Bound states of a network with four attractive vertices and four leads

The wires are AB, BC, BD, JK of length 1; DE, DL, EG, JL, KM of length 2; CF, EH, GI, IJ of length 3. Half-infinite leads start at A, B, H and L. A continuous ψ has the energy ∫ψ′² + Σαψ(vertex)², with α = −1 at A; α = −1/2 at I, K and M; α = 0 at D, F and L; α = 1 at C, E and J; α = 2 at B and G; α = 3 at H. Count the levels λ = −κ² below the continuum, and bound them.

Bounds on λ and κ are rounded outwards (lower ones down, upper ones up), and for the supersolution κ coth κℓ is rounded down and κ/sinh κℓ up. Percentages and factors come from the printed bounds, and are rounded up.

For given vertex values, named after the vertices, the least energy is approached with ψ linear on the wires and nearly constant on the leads:

5B² + 7C²/3 + 2D² + 7E²/3 + F²/3 + 17G²/6 + 10H²/3 + I²/6 + 17J²/6 + K² + L² − 2AB − 2BC − 2BD − 2CF/3 − DE − DL − EG − 2EH/3 − 2GI/3 − 2IJ/3 − 2JK − JL − KM
= (1/3)(F − C)² + 2(C − B/2)² + (10/3)(H − E/10)² + (9/2)(B − 2A/9 − 2D/9)² − (2/9)(A + D)² + 2(D − E/4 − L/4)² + (87/40)(E − 20G/87 − 5L/87)² + (473/174)(G − 58I/473 − 5L/473)² + (119/946)(I − 946J/357 − 10L/357)² + (929/1071)(L − 1091J/1858)² + (6135/3716)(J − 3716K/6135)² + (2419/6135)(K − 6135M/4838)² − (6135/9676)M².

With two negative squares, there are exactly two negative levels.

Cutting every wire at its midpoint lowers all levels, and forcing ψ = 0 at a vertex's neighbours raises the lowest. Either way, each attractive vertex is left at the centre of a star, whose κ solves one equation.

vertex | cut star | pinned star
A | κ[1 + tanh(κ/2)] = 1, κ ≤ 0.739 | unbound: Σ1/ℓ = 1 ≥ 1
I | κ[2 tanh(3κ/2)] = 1/2, κ ≤ 0.436 | unbound: Σ1/ℓ = 2/3 ≥ 1/2
K | κ[tanh(κ/2) + tanh(κ)] = 1/2, κ ≤ 0.602 | unbound: Σ1/ℓ = 3/2 ≥ 1/2
M | κ[tanh(κ)] = 1/2, κ ≤ 0.772 | unbound: Σ1/ℓ = 1/2 ≥ 1/2

So λ₁ ≥ −0.596. No pinned star binds, though the network does.

For given vertex values, the least energy plus κ²∫ψ² is a quadratic form. Its matrix Q has the diagonal α + κ×(leads) + Σκ coth κℓ and the off-diagonals −κ/sinh κℓ. At κ = 0.54, (κ coth κℓ, κ/sinh κℓ) is (1.095, 0.954) for ℓ = 1; (0.680, 0.415) for ℓ = 2; (0.584, 0.223) for ℓ = 3. Rounded down and applied to (2, 1, 1, 1, 1, 1, 1, 1, 3, 7, 22, 2, 51), Q gives

A: 0.635×2 − 0.954×1 = 0.316
B: 5.825×1 − 0.954×(2 + 1 + 1) = 2.009
C: 2.679×1 − 0.954×1 − 0.223×1 = 1.502
D: 2.455×1 − 0.954×1 − 0.415×(1 + 2) = 0.256
E: 2.944×1 − 0.415×(1 + 1) − 0.223×1 = 1.891
F: 0.584×1 − 0.223×1 = 0.361
G: 3.264×1 − 0.415×1 − 0.223×3 = 2.18
H: 4.124×1 − 0.223×1 = 3.901
I: 0.668×3 − 0.223×(1 + 7) = 0.22
J: 3.359×7 − 0.223×3 − 0.954×22 − 0.415×2 = 1.026
K: 1.275×22 − 0.954×7 − 0.415×51 = 0.207
L: 1.900×2 − 0.415×(1 + 7) = 0.48
M: 0.180×51 − 0.415×22 = 0.05

Such a positive vector with no negative row (a supersolution) makes Q positive semidefinite, so λ₁ ≥ −0.2916. In general Q has one negative pivot for each level below −κ². Take the pivots from A to M.

At κ = 0.534 they are 0.627, 4.36, 2.46, 2.22, 2.86, 0.559, 3.20, 4.10, 0.643, 3.27, 0.992, 1.74, 0.00094, and at 0.533 the negative one is M's −0.00014, so −0.2852 ≤ λ₁ ≤ −0.2840.
At κ = 0.217 they are 0.233, 1.03, 1.44, 0.493, 1.96, 0.206, 2.78, 3.54, 0.223, 2.49, 0.652, 0.194, −0.448, and at 0.216 the negative ones are L's −0.19 and M's −0.20, so −0.04709 ≤ λ₂ ≤ −0.04665.

Against those upper bounds, κ² of the deepest cut stars overstates the binding energies by at most a factor of 2.1 and a factor of 12, and the supersolution, with κ set just above the numerical ground state's, overstates the first by at most 2.7%.